Ranking seven arrangements of two electrons on six charges 3/4 at R = 2.5 bohr

Two electrons (three for doublets and quartets) move in the continuum around fixed charges Z = 3/4, 3/4, 3/4, 3/4, 3/4 and 3/4. In atomic units Ĥ is the sum of h = −∇²/2 − ΣZ/r for each electron and the Coulomb energies among the electrons and among the centres. With R = 2.5, the shapes are:
(a) X(1), X(2), X(3), X(4), X(5) and X(6) lie on a line in that order, with spacing R (D∞h)
(b) X(1) and X(2) are the poles of a regular octahedron with every edge R, and X(3), X(4), X(5) and X(6) go round its equator (Oh)
(c) X(2), X(3), X(4), X(5) and X(6) go round a regular pentagon, at a distance R from X(1) at its centre (D5h)
(d) X(1), X(2), X(3), X(4), X(5) and X(6) go round a regular hexagon of side R (D6h, in the xy plane, with X(1) at (2.50, 0, 0))
(e) X(2) and X(3) are the poles of a trigonal bipyramid and X(4), X(5) and X(6) its equator, all at a distance R from X(1) at its centre (D3h)
(f) a right triangular prism with every edge R has X(1), X(2) and X(3) at its base, and X(4), X(5) and X(6) above them in that order (D3h)
(g) X(1), X(2) and X(3) form an equilateral triangle of side 2R, and X(4), X(5) and X(6) are the midpoints of the sides opposite them, in that order (D3h)
How are their lowest singlets, triplets, doublets and quartets ordered?

Bounds are rounded outwards (lower ones down, upper ones up). Widths come from the printed bounds.

Each shape's own Coulomb energy, and certified bounds on its lowest one-electron levels, are:

shape | centres' energy | lower bounds on the levels of h
(a) | 5·(9/16)/2.5 + 4·(9/16)/5 + 3·(9/16)/7.5 + 2·(9/16)/10 + (9/16)/12.5 = 1.9575 | 1σg −1.3353, 1σu −1.2235, 2σg −1.0984
(b) | 12·(9/16)/2.5 + 3·(9/16)/3.536 ≈ 3.177 | 1a₁g −2.0060, 1t₁u −1.5215, 1eg −1.1381
(c) | 5·(9/16)/2.5 + 5·(9/16)/2.939 + 5·(9/16)/4.755 ≈ 2.673 | 1a₁′ −1.7694, 1e₁′ −1.4043, 2a₁′ −1.1232
(d) | 6·(9/16)/2.5 + 6·(9/16)/4.33 + 3·(9/16)/5 ≈ 2.467 | 1a₁g −1.5725, 1e₁u −1.3754, 1e₂g −1.0911
(e) | 5·(9/16)/2.5 + 6·(9/16)/3.536 + 3·(9/16)/4.33 + (9/16)/5 ≈ 2.582 | 1a₁′ −1.7530, 1a₂″ −1.3427, 1e′ −1.3047
(f) | 9·(9/16)/2.5 + 6·(9/16)/3.5355 ≈ 2.980 | 1a₁′ −1.8942, 1a₂″ −1.5242, 1e′ −1.4416
(g) | 9·(9/16)/2.5 + 3·(9/16)/4.33 + 3·(9/16)/5 ≈ 2.752 | 1a₁′ −1.7985, 1e′ −1.4434, 1a₂″ −1.1124

The electrons' repulsion is positive, so filling those levels gives a lower bound, called bare. Bazley's bound restores part of the repulsion, by the Cauchy–Schwarz inequality 1/r₁₂ ≥ (Q r₁₂ Q)⁻¹ on a set Q of orbital pairs. Correlated Gaussians give the upper bound. If that lies below Bazley's bound ρ on the next level of the same symmetry (or a later one, if several are treated together), their residual, weighted by the inverse kinetic energy, gives a third lower bound (Temple and Lehmann). The lowest singlet has no node and so is totally symmetric, while for other spins the lower bounds are taken over every symmetry and Gaussians are tried in the likeliest. The leading configurations' weights are uncertified. Energies below include the centres' own, unrounded. Each enclosure's width is divided by the difference between the table's highest and lowest upper bounds, and braces group overlapping enclosures.

singlet | lowest found | bare | Bazley | best enclosure | width
(a) | ¹Σg⁺ (1σg)² 59% | −0.714 | −0.413 | [−0.4092334, −0.4091806] | 0.048%
(b) | ¹A₁g (1a₁g)² 95% | −0.835 | −0.352 | [−0.33887492, −0.33887101] | 0.0036%
(c) | ¹A₁′ (1a₁′)² 90% | −0.866 | −0.409 | [−0.3970150, −0.3969277] | 0.079%
(d) | ¹A₁g (1a₁g)² 89% | −0.679 | −0.336 | [−0.331053, −0.331032] | 0.019%
(e) | ¹A₁′ (1a₁′)² 90% | −0.925 | −0.456 | [−0.441454, −0.441027] | 0.39%
(f) | ¹A₁′ (1a₁′)² 94% | −0.809 | −0.358 | [−0.3464848, −0.3464580] | 0.024%
(g) | ¹A₁′ (1a₁′)² 92% | −0.845 | −0.395 | [−0.3821235, −0.3820988] | 0.022%

So (e) < (a) < (c) < (g) < (f) < (b) < (d), with (e) the lowest of these by at least 0.0317936. Of 21 comparisons with the upper bounds, the bare bounds settle 0, Bazley's 20 and the best 21. Without the centres' energy the order is (b) < (f) < (g) < (c) < (e) < (d) < (a).

triplet | lowest found | bare | Bazley | best enclosure | width
(a) | ³Σu⁺ 1σg 1σu 91% | −0.602 | −0.398 | [−0.3962885, −0.3962466] | 0.010%
(b) | ³T₁u 1a₁g 1t₁u 98% | −0.351 | 0.003 | [0.0098817, 0.0099384] | 0.014%
(c) | ³E₁′ 1a₁′ 1e₁′ 97% | −0.501 | −0.188 | [−0.1840236, −0.1839945] | 0.0072%
(d) | ³E₁u 1a₁g 1e₁u 98% | −0.481 | −0.221 | [−0.2179654, −0.2179543] | 0.0027%
(e) | ³A₂″ 1a₁′ 1a₂″ 97% | −0.514 | −0.197 | [−0.191522, −0.191258] | 0.065%
(f) | ³A₂″ 1a₁′ 1a₂″ 98% | −0.439 | −0.109 | [−0.1022823, −0.1022501] | 0.0079%
(g) | ³E′ 1a₁′ 1e′ 97% | −0.490 | −0.172 | [−0.166746, −0.166590] | 0.038%

So (a) < (d) < (e) < (c) < (g) < (f) < (b), with (a) the lowest of these by at least 0.1782812. Of 21 comparisons with the upper bounds, the bare bounds settle 1, Bazley's 21 and the best 21. Without the centres' energy the order is (b) < (f) < (g) < (c) < (e) < (d) < (a).

doublet | lowest found | bare | Bazley | best enclosure | width
(a) | ²Σu⁺ | −1.937 | −1.153 | [−1.153, −1.1416] | 25%
(b) | ²T₁u | −2.357 | −1.125 | [−1.10397, −1.09734] | 15%
(c) | ²E₁′ | −2.270 | −1.164 | [−1.164, −1.1423] | 48%
(f) | ²A₂″ | −2.334 | −1.167 | [−1.14591, −1.13885] | 16%
(g) | ²E′ | −2.289 | −1.165 | [−1.165, −1.1413] | 53%

No doublet was sought for (d) or (e). For the others {(g), (c), (a), (f)} < (b). Of 10 comparisons with the upper bounds, the bare bounds settle 0, Bazley's 4 and the best 4. Without the centres' energy the order is (b) < (f) < (g) < (c) < (a).

quartet | lowest found | bare | Bazley | best enclosure | width
(a) | ⁴Σu⁺ | −1.700 | −1.091 | [−1.091, −1.0846] | 2.3%
(b) | ⁴T₁g | −1.872 | −0.827 | [−0.81360, −0.81161] | 0.73%
(c) | ⁴A₂′ | −1.905 | −0.999 | [−0.99439, −0.98987] | 1.7%
(f) | ⁴E″ | −1.881 | −0.892 | [−0.8880, −0.8753] | 4.7%
(g) | ⁴A₂′ | −1.934 | −1.006 | [−1.00491, −0.99523] | 3.5%

No quartet was sought for (d) or (e). For the others (a) < (g) < (c) < (f) < (b), with (a) the lowest of these by at least 0.07969. Of 10 comparisons with the upper bounds, the bare bounds settle 0, Bazley's 9 and the best 10. Without the centres' energy the order is (b) < (f) < (g) < (c) < (a).